The Neumann gap of a polyomino of 22 squares

· · · · · A · ·
· · · · · B · ·
· · · · C D E ·
· · · · F G H I
J · · K L M N O
P Q R S T · · ·
U V · · · · · ·

With ∂ψ/∂n = 0 on the boundary of these 22 unit squares, the continuum −∇² has λ₁ = 0. Bound λ₂. Where does the comparison with a graph lose?

Bounds are rounded outwards (lower ones down, upper ones up). Widths come from the printed bounds.

Let m be the mean of ψ on a square. Over adjacent pairs, Σ(m − m′)² ≤ ∫|∇ψ|², and the variance within the squares is at most ∫|∇ψ|²/π². Adding the variances between and within them gives 1/λ₂ ≤ 1/a + 1/π², where a is the gap of the squares' graph Laplacian.

Dropping DG, EH, GM, HN, IO, ST and UV leaves a tree. Join every pair of squares by its path. By Cauchy–Schwarz, 22/a is at most the largest total length of the paths through one link.

link | smaller side | sizes | each side's summed distances to it | total length
KL | JKPQRSUV | 8, 14 | 24, 35 | 8×14 + 14×24 + 8×35 = 728
FL | ABCDEFGHI | 9, 13 | 19, 39 | 9×13 + 13×19 + 9×39 = 715
KS | JPQRSUV | 7, 15 | 17, 49 | 7×15 + 15×17 + 7×49 = 703
RS | JPQRUV | 6, 16 | 11, 64 | 6×16 + 16×11 + 6×64 = 656
QR | JPQUV | 5, 17 | 6, 80 | 5×17 + 17×6 + 5×80 = 587
CF | ABCDE | 5, 17 | 8, 58 | 5×17 + 17×8 + 5×58 = 511
CD | ABDE | 4, 18 | 4, 75 | 4×18 + 18×4 + 4×75 = 444
PQ | JPU | 3, 19 | 2, 98 | 3×19 + 19×2 + 3×98 = 389
FG | GHI | 3, 19 | 3, 65 | 3×19 + 19×3 + 3×65 = 309
LM | MNO | 3, 19 | 3, 61 | 3×19 + 19×3 + 3×61 = 297
BD | AB | 2, 20 | 1, 94 | 2×20 + 20×1 + 2×94 = 248
GH | HI | 2, 20 | 1, 84 | 2×20 + 20×1 + 2×84 = 228
MN | NO | 2, 20 | 1, 80 | 2×20 + 20×1 + 2×80 = 220
JP | J | 1, 21 | 0, 118 | 21 + 118 = 139
PU | U | 1, 21 | 0, 118 | 21 + 118 = 139
AB | A | 1, 21 | 0, 114 | 21 + 114 = 135
HI | I | 1, 21 | 0, 104 | 21 + 104 = 125
QV | V | 1, 21 | 0, 102 | 21 + 102 = 123
NO | O | 1, 21 | 0, 100 | 21 + 100 = 121
DE | E | 1, 21 | 0, 96 | 21 + 96 = 117
LT | T | 1, 21 | 0, 66 | 21 + 66 = 87

So a ≥ 11/364 and λ₂ ≥ 0.0301. The full Laplacian has the diagonal (1, 2, 2, 4, 2, 3, 4, 4, 2, 1, 2, 4, 3, 3, 2, 3, 3, 2, 3, 2, 2, 2). With 0.064 taken off it, the pivots are 0.936, 0.868, 1.94, 2.27, 1.49, 2.27, 2.62, 2.53, 1.54, 0.936, 1.94, 2.79, 1.80, 1.42, −0.113, 1.87, 2.40, 1.52, 2.18, 3.47, 1.24, 5.8×10⁻⁶. Only O's is negative, so a > 0.064 and λ₂ ≥ 0.0635. From above, try a bilinear ψ with these corner values:

  ·   ·   ·   ·   · −12 −12   ·   ·
  ·   ·   ·   ·   · −12 −12   ·   ·
  ·   ·   ·   ·  −9 −10 −10 −10   ·
  ·   ·   ·   ·  −8  −8  −9 −10 −10
 22  22   ·   1  −3  −6  −8 −10 −10
 22  20  14   5   0  −3  −8 −10 −10
 21  20  16   7   1   0   ·   ·   ·
 21  20  19   ·   ·   ·   ·   ·   ·

Summed from A to V, ∫|∇ψ|² = (0 + 24 + 16 + 16 + 4 + 96 + 28 + 16 + 0 + 16 + 196 + 108 + 96 + 24 + 0 + 16 + 160 + 510 + 196 + 52 + 6 + 60)/6 = 820/3, ∫ψ² = (5184 + 4368 + 2764 + 3088 + 3424 + 1452 + 2176 + 3088 + 3600 + 16648 + 118 + 378 + 1452 + 2928 + 3600 + 15508 + 11104 + 4224 + 478 + 34 + 15132 + 12684)/36 = 28358/9 and ∫ψ = 3/4. Without its mean, ψ gives λ₂ ≤ 0.0868. On triangles of diameter h, Crouzeix–Raviart elements with Liu's correction, and conforming linear ones, give these lower and upper bounds:

h | edges | lower | upper | width/upper | time
1 | 148 | 0.0695 | 0.0862 | 19% | 10 ms
1/2 | 560 | 0.0737 | 0.0802 | 8.1% | 20 ms
1/4 | 2176 | 0.0755 | 0.0781 | 3.3% | 50 ms
1/8 | 8576 | 0.0762 | 0.0773 | 1.4% | 0.3 s (also bounding λ₃ to λ₆)

Test each step on an accurate normalized trial state, of energy 0.07672 (uncertified). Its Σ(m − m′)² is 0.0644, which is 84% of that energy. Its means carry 99.4% of the norm, and their Rayleigh quotient on the graph is 0.0648, against a ≈ 0.0640. The largest jumps in m are 0.13 at RS, 0.12 at QR, 0.070 at ST and 0.067 at KL.